Which occupied and virtual blocks of T1 and T2 matter: 8 electrons in 7 orbitals of CuCH₃

CuCH₃. Its heavy atoms lie along y. Bond lengths in Å: Cu–C 1.89; C–H4, C–H5 1.10. We keep 8 electrons in 7 localized RHF/def2-SVP orbitals, and freeze the other 30. Filled in the mean field: 1 = σ(C–H4), 2 = σ(C–H5), 3 = dxy(Cu), 4 = σ(Cu–C). Empty: 5 = σ*(Cu–C), 6 = σ*(C–H4), 7 = σ*(C–H5).

H = Σ h_pq E_pq + ½ Σ (pq|rs)(E_pq E_rs − δ_qr E_ps), where E_pq = a_p†a_q + b_p†b_q, and a and b annihilate up and down electrons. Our bounds are for this finite model, defined by these rounded integrals, with h_pq = h_qp, (pq|rs) = (qp|rs) = (rs|pq) and all others zero. Repulsion integrals under 12 were replaced by their mean field. All energies are in millihartree.
h11 = −3271, h22 = −3274, h33 = −3200, h44 = −3150, h55 = −2298, h66 = −2469, h77 = −2472, h12 = −147, h13 = −12, h14 = −152, h15 = 53, h16 = −372, h17 = −57, h23 = 24, h24 = −153, h25 = 53, h26 = −57, h27 = −372, h36 = 16, h37 = −33, h45 = 435, h46 = −8, h47 = −8, h56 = −3, h57 = −3, h67 = 34
(11|11) = 678, (11|22) = 394, (11|33) = 234, (11|44) = 387, (11|55) = 272, (11|66) = 624, (11|77) = 410, (22|22) = 678, (22|33) = 235, (22|44) = 387, (22|55) = 272, (22|66) = 410, (22|77) = 624, (33|33) = 1019, (33|44) = 379, (33|55) = 385, (33|66) = 236, (33|77) = 238, (44|44) = 494, (44|55) = 339, (44|66) = 397, (44|77) = 397, (55|55) = 310, (55|66) = 279, (55|77) = 279, (66|66) = 628, (66|77) = 427, (77|77) = 628
(12|12) = 16, (14|14) = 22, (16|16) = 150, (17|17) = 20, (24|24) = 22, (26|26) = 20, (27|27) = 150, (45|45) = 82, (46|46) = 21, (47|47) = 21, (67|67) = 22
(11|12) = 20, (11|14) = 12, (11|26) = 29, (11|27) = 90, (11|45) = −109, (11|46) = 24, (11|47) = −20, (11|57) = 17, (22|12) = 20, (22|16) = 90, (22|17) = 29, (22|24) = 12, (22|45) = −109, (22|46) = −20, (22|47) = 24, (22|56) = 17, (33|14) = 14, (33|15) = −14, (33|16) = 30, (33|24) = 15, (33|25) = −14, (33|27) = 30, (33|36) = −16, (33|37) = 33, (33|45) = 41, (44|14) = 26, (44|15) = −13, (44|16) = 82, (44|24) = 26, (44|25) = −13, (44|27) = 82, (44|45) = −108, (44|67) = −19, (55|14) = 12, (55|16) = 50, (55|24) = 12, (55|27) = 50, (55|45) = −30, (66|12) = 14, (66|26) = 21, (66|27) = 99, (66|45) = −117, (66|46) = 16, (66|47) = −14, (66|57) = 14, (77|12) = 14, (77|16) = 99, (77|17) = 21, (77|45) = −117, (77|46) = −14, (77|47) = 16, (77|56) = 14
(12|17) = 15, (12|26) = 15, (12|67) = 14, (14|15) = −13, (14|46) = 16, (14|56) = −12, (16|27) = 39, (16|45) = −42, (17|26) = 13, (17|67) = 18, (24|25) = −13, (24|47) = 16, (24|57) = −12, (26|67) = 18, (27|45) = −42, (46|56) = −14, (47|57) = −14

We want the energy E of the lowest singlet to within 0.07, using only some blocks of the three-index conditions. A block takes each factor from one class of the mean field's orbitals: occupied (o), {1,2,3,4}; virtual (v), {5,6,7}. The variational 2-RDM (two-electron reduced density matrix) lower bound, or bootstrap, is a semidefinite program. Its unknowns are the one- and two-body moments (expectation values), and it minimizes ⟨H⟩ under conditions that the true state meets. The moments that it finds, the minimizer, need not be those of any state. They can be taken real, and averaged over spin rotations. We start with the sum rules ⟨N⟩ = 8, ⟨E_pq N⟩ = 8⟨E_pq⟩ and ⟨S²⟩ = 0, and with ⟨O†O⟩ ≥ 0 for every O that removes two electrons (the P condition), adds two (Q) or moves one (G). At each step we try further conditions, shortlist them, and from that list keep the cheapest that meets the target, or else the cheapest that gains at least nine tenths as much as the best. A new block can be a matrix of its own, or share one with other blocks, which adds the entries between them. If it joins the last matrix that we kept, we count only the rise in cost.

For orbital 1, say, α1 = a1†a1, β1 = b1†b1, α1′ = 1 − α1, n1 = E11, m1 = 2 − n1, S1 is its spin, and z1 and d1 project on zero and double occupation. A configuration lists the number of electrons in each orbital. The upper bound comes from a trial state, here the lowest singlet eigenvector, at −15024.168. Its main configurations, with their weights rounded down, are 2222000 96.2%, 2220200 1.2%, 0222020 0.74%, 2022002 0.73%, 1221110 0.24%, 2121101 0.24%. Numbers are computed in floating point unless they are called proved. Proved bounds are rounded outwards. Unproved energies and gains can be off by 1 in their last digit, as we round them so that they add up. Working uses the printed numbers, an expectation value given without working uses the unrounded moments, and a 0 may be a small number rounded.

Step 1. P, Q and G give −15027.320, which leaves a gap of 3.152. We show a few of the moments, rounded, in units of 10⁻⁴. We mostly pick ones that differ a lot from the trial state's, or that a test below depends on.
moment | meaning | trial state | minimizer
d7 | σ*(C–H5) doubly occupied | 79 | 95
m2m4 | holes in σ(C–H5) times holes in σ(Cu–C) | 36 | 179
m4n7 | holes in σ(Cu–C) times electrons in σ*(C–H5) | 40 | 185
n6n7 | electrons in σ*(C–H4) times electrons in σ*(C–H5) | 15 | 84
E72² | a pair from σ(C–H5) to σ*(C–H5) | −1737 | −1846
E76n5 | an electron from σ*(C–H4) to σ*(C–H5), times electrons in σ*(Cu–C) | −5 | −132
E12E76 | electrons from σ(C–H5) to σ(C–H4) and from σ*(C–H4) to σ*(C–H5) | −129 | −169
Against the trial state, the minimizer changes the terms of H that move no electrons by +4.52. Among the others, it saves most on moving a pair from σ(C–H5) to σ*(C–H5) (−1.64), then a pair from σ(C–H4) to σ*(C–H4) (−1.63), then a pair from σ(Cu–C) to σ*(Cu–C) (−0.67).
With K = n5 + n6 + n7 electrons excited, ⟨K(K − 1)⟩/⟨K⟩ would be 1 for double excitations alone. It is 1.03 in the trial state and 1.92 in the minimizer, whose excitations come in larger bunches.

To find the numbered tests, we scan thousands of simple three-index inequalities at the minimizer, and pick a few that it breaks, favouring short ones with a large estimated gain.

Erdahl's T2 condition is ⟨O†O + OO†⟩ ≥ 0 for any sum O of products of a creator followed by two annihilators. The three-body terms cancel.
(1) This tests the amplitude for moving two electrons from σ(C–H5) and σ*(C–H4) to σ(C–H4) and σ*(C–H5) with the T2 operators u = b7†a2a7, v = b7†a1a6 and w = b6†a1a7, writing (u,v) for ⟨u†v + vu†⟩.
(u,u) = ⟨α2α7β7′ + α2′α7′β7⟩ = ⟨½ n7 − d7 + ⅔ S2·S7⟩ = ½(216) − 95 + ⅔(−21) = −1, which is already impossible
(v,v) = ⟨α1α6β7′ + α1′α6′β7⟩ = ⟨½ n6 − ¼ m1n6 + ¼ m1n7 − ¼ n6n7 + ⅓ S1·S6 + ⅓ S1·S7 + ⅓ S6·S7⟩ = ½(216) − ¼(396) + ¼(86) − ¼(84) + ⅓(−21) + ⅓(7) + ⅓(−3) ≈ 3.8
(w,w) = ⟨α1β6′α7 + α1′β6α7′⟩ = ⟨½ n7 + ¼ m1n6 − ¼ m1n7 − ¼ n6n7 + ⅓ S1·S6 + ⅓ S1·S7 + ⅓ S6·S7⟩ = ½(216) + ¼(396) − ¼(86) − ¼(84) + ⅓(−21) + ⅓(7) + ⅓(−3) ≈ 159
(u,v) = ⟨a2†a7†a6a1⟩ = ⟨⅙ E21E76 − ⅙ E71E26⟩ = ⅙(−25) − ⅙(−13) = −2
(u,w) = ⟨−a1†b7†b6a2⟩ = ⟨−⅓ E12E76 − ⅙ E72E16⟩ = −⅓(−169) − ⅙(145) ≈ 32
(v,w) = ⟨−a7†b7†b6a6⟩ = ⟨−½ E76²⟩ = −½(52) = −26
For O = 5u − 2v − w, (O,O) = 25(−1) + 4(3.8) + 159 − 20(−2) − 10(32) + 4(−26) ≈ −235, which is impossible. The trial state gives 32.

(2) This tests the amplitude for moving two electrons from σ(C–H5) and σ*(C–H4) to σ(C–H4) and σ*(C–H5) with the T2 operators u = E67a2, v = E12a2 and w = n5a2.
(u,u) = ⟨n7 + ½ m2n6 − ½ m2n7 − ½ n6n7 − 2 S6·S7⟩ = 216 + ½(86) − ½(394) − ½(84) − 2(−3) = 26
(v,v) = ⟨½ m1 + z2 − ½ m1m2⟩ = ½(218) + 89 − ½(81) = 157.5
(w,w) = ⟨n5 + 2 d5⟩ = 376 + 2(148) = 672
(u,v) = ⟨½ E12E76⟩ = ½(−169) = −84.5
(u,w) = ⟨E76n5⟩ = −132
(v,w) = ⟨½ E21n5⟩ = ½(30) = 15
For O = 6u + 3v + w, (O,O) = 36(26) + 9(157.5) + 672 + 36(−84.5) + 12(−132) + 6(15) = −1510.5, which is impossible. The trial state gives 1084.

T1 is like T2, but for products of three annihilators.
A condition's cost is its number of Lagrange multipliers: one for an equation or inequality, and r(r + 1)/2 for each spin block with r rows, which makes 3724 for P, Q and G. Its least eigenvalue is that of its matrix at the current minimizer, in the moments' units, with a row for each distinct product of operators. Its gain is the rise in the bound when we add it and solve again.
condition | cost | least eigenvalue | gain
T1 on ooo | 220 | 9695 | 0.000
T1 on oov | 1347 | −44 | 1.044
T1 on ovv | 744 | −35 | 1.020
T1 on vvv | 37 | 9686 | 0.000
T2 on o†oo | 2380 | −0.06 | 0.000
T2 on o†ov | 5832 | −22 | 0.895
T2 on o†vv | 744 | 9663 | 0.000
T2 on v†oo | 1347 | 9676 | 0.000
T2 on v†ov | 3294 | −42 | 1.381
T2 on v†vv | 423 | −19 | 0.056
We keep T2 on v†ov, and the gap falls to 1.771.

Step 2.
moment | meaning | trial state | minimizer
z4 | σ(Cu–C) empty | 135 | 153
m4n5 | holes in σ(Cu–C) times electrons in σ*(Cu–C) | 606 | 678
n5n6 | electrons in σ*(Cu–C) times electrons in σ*(C–H4) | 34 | 104
n5n7 | electrons in σ*(Cu–C) times electrons in σ*(C–H5) | 34 | 104
E54² | a pair from σ(Cu–C) to σ*(Cu–C) | −2272 | −2362
⟨K(K − 1)⟩/⟨K⟩ is 1.40, against 1.03 in the trial state.

(3) This tests the amplitude for moving two electrons from σ(C–H5) and σ(Cu–C) to σ(C–H4) and σ*(Cu–C) with the T2 operators u = b4†a4a5, v = b1†a2a4 and w = b2†a1a4.
(u,u) = ⟨α4β4′α5 + α4′β4α5′⟩ = ⟨½ m4 − z4 + ⅔ S4·S5⟩ = ½(386) − 153 + ⅔(−59) ≈ 0.7
(v,v) = ⟨β1′α2α4 + β1α2′α4′⟩ = ⟨½ m1 − ¼ m1m2 − ¼ m1m4 + ¼ m2m4 + ⅓ S1·S2 + ⅓ S1·S4 + ⅓ S2·S4⟩ = ½(209) − ¼(53) − ¼(93) + ¼(93) + ⅓(−5) + ⅓(−4) + ⅓(−4) ≈ 87
(w,w) = ⟨α1β2′α4 + α1′β2α4′⟩ = ⟨½ m2 − ¼ m1m2 + ¼ m1m4 − ¼ m2m4 + ⅓ S1·S2 + ⅓ S1·S4 + ⅓ S2·S4⟩ = ½(208) − ¼(53) + ¼(93) − ¼(93) + ⅓(−5) + ⅓(−4) + ⅓(−4) ≈ 86
(u,v) = ⟨a5†b1†b4a2⟩ = ⟨⅙ E12E54 + ⅓ E52E14⟩ = ⅙(3) + ⅓(−32) ≈ −10.2
(u,w) = ⟨a5†b2†b4a1⟩ = ⟨⅙ E21E54 + ⅓ E51E24⟩ = ⅙(3) + ⅓(−31) ≈ −9.8
(v,w) = ⟨−a2†b2†b1a1⟩ = ⟨−½ E21²⟩ = −½(50) = −25
For O = 9u + v + w, (O,O) = 81(0.7) + 87 + 86 + 18(−10.2) + 18(−9.8) + 2(−25) ≈ −180, which is impossible. The trial state gives 369.

(4) This tests the amplitude for moving an electron from σ(C–H4) to σ(C–H5) with the T1 operators u = a1a4a5, v = a2a4a5 and w = a1a2a5.
(u,u) = ⟨α1α4α5 + α1′α4′α5′⟩ = ⟨½ n5 + ¼ m1m4 − ¼ m1n5 − ¼ m4n5 + ⅓ S1·S4 + ⅓ S1·S5 + ⅓ S4·S5⟩ = 1
(v,v) = ⟨α2α4α5 + α2′α4′α5′⟩ = ⟨½ n5 + ¼ m2m4 − ¼ m2n5 − ¼ m4n5 + ⅓ S2·S4 + ⅓ S2·S5 + ⅓ S4·S5⟩ = 1
(w,w) = ⟨α1α2α5 + α1′α2′α5′⟩ = ⟨½ n5 + ¼ m1m2 − ¼ m1n5 − ¼ m2n5 + ⅓ S1·S2 + ⅓ S1·S5 + ⅓ S2·S5⟩ = 153
(u,v) = ⟨−a2†a1α4′ + a2†a1α5⟩ = ⟨−⅙ E21m4 + ⅙ E21n5 − ⅙ E24E41 − ⅙ E51E25⟩ = 5
(u,w) = ⟨−a4†a2α1′ + a4†a2α5⟩ = ⟨−⅙ E42m1 + ⅙ E42n5 − ⅙ E41E12 − ⅙ E52E45⟩ = 14
(v,w) = ⟨a4†a1α2′ − a4†a1α5⟩ = ⟨⅙ E41m2 − ⅙ E41n5 + ⅙ E42E21 + ⅙ E51E45⟩ = −15
For O = 5u − 5v − w, (O,O) = 25(1) + 25(1) + 153 − 50(5) − 10(14) + 10(−15) = −337, which is impossible. The trial state gives 25.7.

From here on we list a block on its own only if its least eigenvalue is negative, and among the six lowest for single blocks. We try only a few shared matrices: up to five that add a block to the last matrix that we kept and, from step 3, up to two that pair new blocks of the other type, T1 or T2. Where there are more to choose from, we compare their least eigenvalues, and favour low ones. We solve with 14 conditions, and list 8.
condition | cost | least eigenvalue | gain
T1 on oov | 1347 | −7.9 | 0.224
T1 on ovv | 744 | −9.0 | 0.255
T2 on o†ov | 5832 | −7.4 | 0.224
T2 on v†ov and o†oo in one matrix | 7852 | −13 | 0.471
T2 on v†ov and o†ov in one matrix | 14472 | −14 | 0.852
T2 on v†ov and o†vv in one matrix | 3768 | −6.3 | 0.285
T2 on v†ov and v†oo in one matrix | 5451 | −3.3 | 0.129
T2 on v†ov and v†vv in one matrix | 2691 | −5.4 | 0.114
We keep T2 on v†ov and o†ov in one matrix, and the gap falls to 0.919.

Step 3.
moment | meaning | trial state | minimizer
m4 | holes in σ(Cu–C) | 344 | 362
n5 | electrons in σ*(Cu–C) | 342 | 363
n6n7 | electrons in σ*(C–H4) times electrons in σ*(C–H5) | 15 | 30
E61E54 | electrons from σ(C–H4) to σ*(C–H4) and from σ(Cu–C) to σ*(Cu–C) | 1000 | 1069
E72E54 | electrons from σ(C–H5) to σ*(C–H5) and from σ(Cu–C) to σ*(Cu–C) | 999 | 1068

We solve with 14 conditions, and list 8.
condition | cost | least eigenvalue | gain
T1 on oov | 1347 | −2.2 | 0.037
T1 on ovv | 744 | −1.1 | 0.024
T2 on v†ov, o†ov and o†oo in one matrix | 15148 | −3.9 | 0.254
T2 on v†ov, o†ov and o†vv in one matrix | 7800 | −5.1 | 0.296
T2 on v†ov, o†ov and v†oo in one matrix | 10923 | −4.2 | 0.275
T2 on v†ov, o†ov and v†vv in one matrix | 5715 | −3.6 | 0.228
T1 on ooo and ovv in one matrix | 1732 | −4.4 | 0.205
T1 on ooo and oov in one matrix | 2599 | −3.8 | 0.091
The last addition has cut the gain of T1 on ovv from 0.255 to 0.024. We keep T2 on v†ov, o†ov and o†vv in one matrix, and the gap falls to 0.623.

Step 4.
moment | meaning | trial state | minimizer
m3 | holes in dxy(Cu) | 0 | 4
m4 | holes in σ(Cu–C) | 344 | 357
n5 | electrons in σ*(Cu–C) | 342 | 356
E61E54 | electrons from σ(C–H4) to σ*(C–H4) and from σ(Cu–C) to σ*(Cu–C) | 1000 | 1049
E72E54 | electrons from σ(C–H5) to σ*(C–H5) and from σ(Cu–C) to σ*(Cu–C) | 999 | 1048
Against the trial state, the minimizer changes the terms of H that move no electrons by +1.41. Among the others, it saves most on moving two electrons from σ(C–H4) and σ(Cu–C) to σ*(Cu–C) and σ*(C–H4) (−0.42), then two electrons from σ(C–H5) and σ(Cu–C) to σ*(Cu–C) and σ*(C–H5) (−0.42), then two electrons from σ(C–H4) and σ(C–H5) to σ*(C–H4) and σ*(C–H5) (−0.29).

We solve with 12 conditions, and list 7.
condition | cost | least eigenvalue | gain
T1 on oov | 1347 | −0.65 | 0.003
T1 on ovv | 744 | −1.4 | 0.021
T2 on v†ov, o†ov, o†vv and o†oo in one matrix | 17740 | −4.7 | 0.418
T2 on v†ov, o†ov, o†vv and v†oo in one matrix | 12867 | −2.8 | 0.185
T2 on v†ov, o†ov, o†vv and v†vv in one matrix | 6795 | −2.4 | 0.157
T1 on oov and ovv in one matrix | 4035 | −2.1 | 0.082
T1 on ooo and ovv in one matrix | 1732 | −1.8 | 0.092
We keep T2 on v†ov, o†ov, o†vv and o†oo in one matrix, and the gap falls to 0.205.

Step 5. The unit is now 10⁻⁵.
moment | meaning | trial state | minimizer
m4 | holes in σ(Cu–C) | 3440 | 3498
n5 | electrons in σ*(Cu–C) | 3419 | 3482
S5·S7 | spin correlation of σ*(Cu–C) and σ*(C–H5) | −23 | −30
E61E54 | electrons from σ(C–H4) to σ*(C–H4) and from σ(Cu–C) to σ*(Cu–C) | 9996 | 10164
E72E54 | electrons from σ(C–H5) to σ*(C–H5) and from σ(Cu–C) to σ*(Cu–C) | 9986 | 10154

We solve with 10 conditions, and list 4.
condition | cost | least eigenvalue | gain
T2 on v†ov, o†ov, o†vv, o†oo and v†oo in one matrix | 16371 | −9.8 | 0.077
T2 on v†ov, o†ov, o†vv, o†oo and v†vv in one matrix | 8739 | −11 | 0.073
T1 on oov and ovv in one matrix | 4035 | −4.8 | 0.011
T1 on oov and vvv in one matrix | 1786 | −0.55 | 0.001
We keep T2 on v†ov, o†ov, o†vv, o†oo and v†vv in one matrix, and the gap falls to 0.132.

Step 6.
moment | meaning | trial state | minimizer
m4 | holes in σ(Cu–C) | 3440 | 3473
n5 | electrons in σ*(Cu–C) | 3419 | 3458
S5·S7 | spin correlation of σ*(Cu–C) and σ*(C–H5) | −23 | −27
E61E54 | electrons from σ(C–H4) to σ*(C–H4) and from σ(Cu–C) to σ*(Cu–C) | 9996 | 10106
E72E54 | electrons from σ(C–H5) to σ*(C–H5) and from σ(Cu–C) to σ*(Cu–C) | 9986 | 10096

We solve with 8 conditions, and list 3.
condition | cost | least eigenvalue | gain
T2 on v†ov, o†ov, o†vv, o†oo, v†vv and v†oo in one matrix | 17829 | −7.3 | 0.062
T1 on oov and vvv in one matrix | 1786 | −0.76 | 0.001
T1 on oov and ovv in one matrix | 4035 | −0.62 | 0.001
We keep T2 on v†ov, o†ov, o†vv, o†oo, v†vv and v†oo in one matrix, and the gap falls to 0.070.

T2′ extends T2 by letting each of its two squares add its own single annihilators, on any of the same orbitals, to O.
These six additions cost 69874, and meet the target, to these digits. For comparison, P, Q and G would leave 0.593 with all of T1 at a cost of 6958, or 0.070 with all of T2′ at a cost of 74781.

For the conditions that we kept, the Lagrange multipliers write H as a constant plus terms with nonnegative expectation values (a sum-of-squares certificate, too long to print). Rounding them and the trial state, checking in exact arithmetic and rounding the result outwards proves −15024.239 ≤ E ≤ −15024.167. Strictly, that window is slightly wider than the target.
Evaluating the certificate in the trial state shows where the remaining gap is, rounded so as to add up: 0.001 in P, 0.030 in G and 0.039 in T2 on v†ov, o†ov, o†vv, o†oo, v†vv and v†oo in one matrix. The other condition has under 0.001.